Bounds on the charge dispersion of a superconducting island with Josephson energy −6 cos φ + 1.6 cos 3φ + 0.4 cos 6φ

A superconducting island has H = 4(n − g)² + V in units of its charging energy e²/2C, with V = −6 cos φ + 1.6 cos 3φ + 0.4 cos 6φ. The phase φ has period 2π, and n = −i d/dφ counts Cooper pairs, with no cut-off. The offset charge is g. Bound the charge dispersion, Δ, which is the ground energy at g = ½ minus that at g = 0.

Bounds, including derived ones, are rounded outwards (lower ones down, upper ones up). The relative width of Δ's interval comes from the printed numbers.

Gauging g away makes ψ periodic at g = 0 and antiperiodic at g = ½. Let E₀ be the lowest periodic level, and E₊ and E₋ the lowest even and odd antiperiodic ones, so that Δ = min(E₊, E₋) − E₀. In z = cos φ, V = 12.8z⁶ − 19.2z⁴ + 6.4z³ + 7.2z² − 10.8z − 0.4. Each of these states has the sign of a known function G, so μₜ = ∫zᵗ Gψ dφ are moments of a positive measure (Handy and Bessis). Write (H − E)Gh = GR, with primes for d/dz. Then ∫GRψ = 0 for h = zᵗ is their recursion, and their Hankel minors are nonnegative.
For E₀, with G = 1 and μ₀ = 1:
  R = (4z² − 4)h″ + 4zh′ + (12.8z⁶ − 19.2z⁴ + 6.4z³ + 7.2z² − 10.8z − 0.4 − E)h
  12.8μₜ₊₆ − 19.2μₜ₊₄ + 6.4μₜ₊₃ + 7.2μₜ₊₂ − 10.8μₜ₊₁ + [0.4(10t² − 1) − E]μₜ − 4t(t − 1)μₜ₋₂ = 0
  μ₆ = (2 + 5E + 54μ₁ − 36μ₂ − 32μ₃ + 96μ₄)/64
  μ₇ = (−18μ₁ + 5Eμ₁ + 54μ₂ − 36μ₃ − 32μ₄ + 96μ₅)/64
  μ₈ = (86 + 15E + 162μ₁ − 264μ₂ + 10Eμ₂ + 12μ₃ + 216μ₄ − 64μ₅)/128
  μ₄μ₆ − μ₅² = (2μ₄ + 5Eμ₄ + 54μ₁μ₄ − 36μ₂μ₄ − 32μ₃μ₄ + 96μ₄² − 64μ₅²)/64 ≥ 0
For E₊, with G = cos(φ/2) and μ₀ = 1:
  R = (4z² − 4)h″ + (8z − 4)h′ + (12.8z⁶ − 19.2z⁴ + 6.4z³ + 7.2z² − 10.8z + 0.6 − E)h
  12.8μₜ₊₆ − 19.2μₜ₊₄ + 6.4μₜ₊₃ + 7.2μₜ₊₂ − 10.8μₜ₊₁ + [0.2(20t² + 20t + 3) − E]μₜ − 4tμₜ₋₁ − 4t(t − 1)μₜ₋₂ = 0
  μ₆ = (−3 + 5E + 54μ₁ − 36μ₂ − 32μ₃ + 96μ₄)/64
  μ₇ = (20 − 43μ₁ + 5Eμ₁ + 54μ₂ − 36μ₃ − 32μ₄ + 96μ₅)/64
  μ₈ = (71 + 15E + 242μ₁ − 354μ₂ + 10Eμ₂ + 12μ₃ + 216μ₄ − 64μ₅)/128
  μ₄μ₆ − μ₅² = (−3μ₄ + 5Eμ₄ + 54μ₁μ₄ − 36μ₂μ₄ − 32μ₃μ₄ + 96μ₄² − 64μ₅²)/64 ≥ 0
For E₋, with G = sin(φ/2) and μ₀ = 1:
  R = (4z² − 4)h″ + (8z + 4)h′ + (12.8z⁶ − 19.2z⁴ + 6.4z³ + 7.2z² − 10.8z + 0.6 − E)h
  12.8μₜ₊₆ − 19.2μₜ₊₄ + 6.4μₜ₊₃ + 7.2μₜ₊₂ − 10.8μₜ₊₁ + [0.2(20t² + 20t + 3) − E]μₜ + 4tμₜ₋₁ − 4t(t − 1)μₜ₋₂ = 0
  μ₆ = (−3 + 5E + 54μ₁ − 36μ₂ − 32μ₃ + 96μ₄)/64
  μ₇ = (−20 − 43μ₁ + 5Eμ₁ + 54μ₂ − 36μ₃ − 32μ₄ + 96μ₅)/64
  μ₈ = (71 + 15E + 82μ₁ − 354μ₂ + 10Eμ₂ + 12μ₃ + 216μ₄ − 64μ₅)/128
  μ₄μ₆ − μ₅² = (−3μ₄ + 5Eμ₄ + 54μ₁μ₄ − 36μ₂μ₄ − 32μ₃μ₄ + 96μ₄² − 64μ₅²)/64 ≥ 0

An h with R > 0 contradicts this, and so excludes E. For G = 1 and E = −2.795,
  h = −z⁸ − 60z⁷ − 80z⁶ + 60z⁵ + 19z⁴ − 127.6z³ + 255z² + 981z + 864
  h′ = −8z⁷ − 420z⁶ − 480z⁵ + 300z⁴ + 76z³ − 382.8z² + 510z + 981
  h″ = −56z⁶ − 2520z⁵ − 2400z⁴ + 1200z³ + 228z² − 765.6z + 510
  R = −12.8z¹⁴ − 768z¹³ − 1004.8z¹² + 1913.6z¹¹ + 1388z¹⁰ − 3718.48z⁹ + 3096.805z⁸ + 4520.62z⁷ − 6652.24z⁶ − 2103.42z⁵ + 3765.185z⁴ + 139.598z³ − 595.275z² + 4.695z + 29.28
R is positive for −1 < z < 1, with minimum 0.37 at z ≈ 0.849. As h > 0 too, the local energy E + R/h exceeds E, and E₀ > −2.795 (Barta).
For G = 1 and E = −2.776,
  h = z⁸ + 60z⁷ + 70z⁶ − 60z⁵ − 13z⁴ + 119z³ − 237.9z² − 918z − 798.8
  h′ = 8z⁷ + 420z⁶ + 420z⁵ − 300z⁴ − 52z³ + 357z² − 475.8z − 918
  h″ = 56z⁶ + 2520z⁵ + 2100z⁴ − 1200z³ − 156z² + 714z − 475.8
  R = 12.8z¹⁴ + 768z¹³ + 876.8z¹² − 1913.6z¹¹ − 1119.2z¹⁰ + 3544.4z⁹ − 3065.144z⁸ − 3403.84z⁷ + 5681.36z⁶ + 877.68z⁵ − 2799.208z⁴ + 214.144z³ + 415.3896z² − 82.128z + 5.2512
R is positive for −1 < z < 1, with minimum 0.22 at z ≈ 0.954. Here h < 0, so the local energy E + R/h is below E, and E₀ < −2.776.
For G = cos(φ/2) and E = −2.738,
  h = z⁸ − 20z⁷ − 43z⁶ + 17z⁵ + 32.4z⁴ − 70z³ + 31.7z² + 378.3z + 531
  h′ = 8z⁷ − 140z⁶ − 258z⁵ + 85z⁴ + 129.6z³ − 210z² + 63.4z + 378.3
  h″ = 56z⁶ − 840z⁵ − 1290z⁴ + 340z³ + 388.8z² − 420z + 63.4
  R = 12.8z¹⁴ − 256z¹³ − 569.6z¹² + 608z¹¹ + 1119.52z¹⁰ − 1652.4z⁹ + 90.218z⁸ + 2401.64z⁷ − 1241.694z⁶ − 1425.654z⁵ + 730.3112z⁴ + 307.74z³ − 111.0254z² − 19.2346z + 5.678
R is positive for −1 < z < 1, with minimum 0.028 at z ≈ 0.259. Also h > 0, so E₊ > −2.738.
For G = cos(φ/2) and E = −2.726,
  h = −z⁸ + 100z⁷ + 220z⁶ − 85z⁵ − 166z⁴ + 363z³ − 164z² − 1978z − 2770
  h′ = −8z⁷ + 700z⁶ + 1320z⁵ − 425z⁴ − 664z³ + 1089z² − 328z − 1978
  h″ = −56z⁶ + 4200z⁵ + 6600z⁴ − 1700z³ − 1992z² + 2178z − 328
  R = −12.8z¹⁴ + 1280z¹³ + 2835.2z¹² − 3014.4z¹¹ − 5716z¹⁰ + 8417.2z⁹ + 756.674z⁸ − 13573.8z⁷ + 4854.52z⁶ + 8771.69z⁵ − 3108.516z⁴ − 2111.062z³ + 548.936z² + 113.172z + 10.98
R is positive for −1 < z < 1, with minimum 1.6 at z ≈ 0.948. Here h < 0, so the local energy E + R/h is below E, and E₊ < −2.726.
Together these prove 0.038 < E₊ − E₀ < 0.069. The table has the best bounds found as more moments are used, each with an exactly checked h. Diagonalization guides the search for E.

moments up to | E₀ | E₊ | E₋ | Δ | seconds
z⁶ | [−5.7, 5.5] | [−4.7, 6.5] | [−4.8, 6.5] | ≤ 12.2 | 0.1
z⁸ | [−3.8, −1.2] | [−3.9, −1.6] | [1.6, 4.2] | ≤ 2.2 | 0.1
z¹⁰ | [−3.22, −2.35] | [−3.12, −2.36] | [1.95, 2.57] | ≤ 0.86 | 0.1
z¹² | [−2.89, −2.67] | [−2.771, −2.703] | [2.11, 2.39] | ≤ 0.187 | 0.1
z¹⁶ | [−2.7860, −2.7845] | [−2.73311, −2.7321] | [2.23389, 2.23451] | [0.05139, 0.05390] | 0.2
z²⁰ | [−2.7852370, −2.7852282] | [−2.7326293, −2.7326245] | [2.2342112, 2.2342151] | [0.0525989, 0.0526125] | 0.4

The last interval for Δ has a width of 2.6×10⁻⁴ times its midpoint. At g = ½ the ground state is even about φ = 0 in this gauge, and the first excitation energy lies in [4.9668357, 4.9668444].

The same method gives Δ as the capacitance is scaled, with V and the unit of energy kept.

factor | Δ
0.5 | [0.4133376, 0.4133419]
1 | [0.0525989, 0.0526125]
2 | [0.00311042, 0.00311065]
3 | [0.00038084, 0.00038120]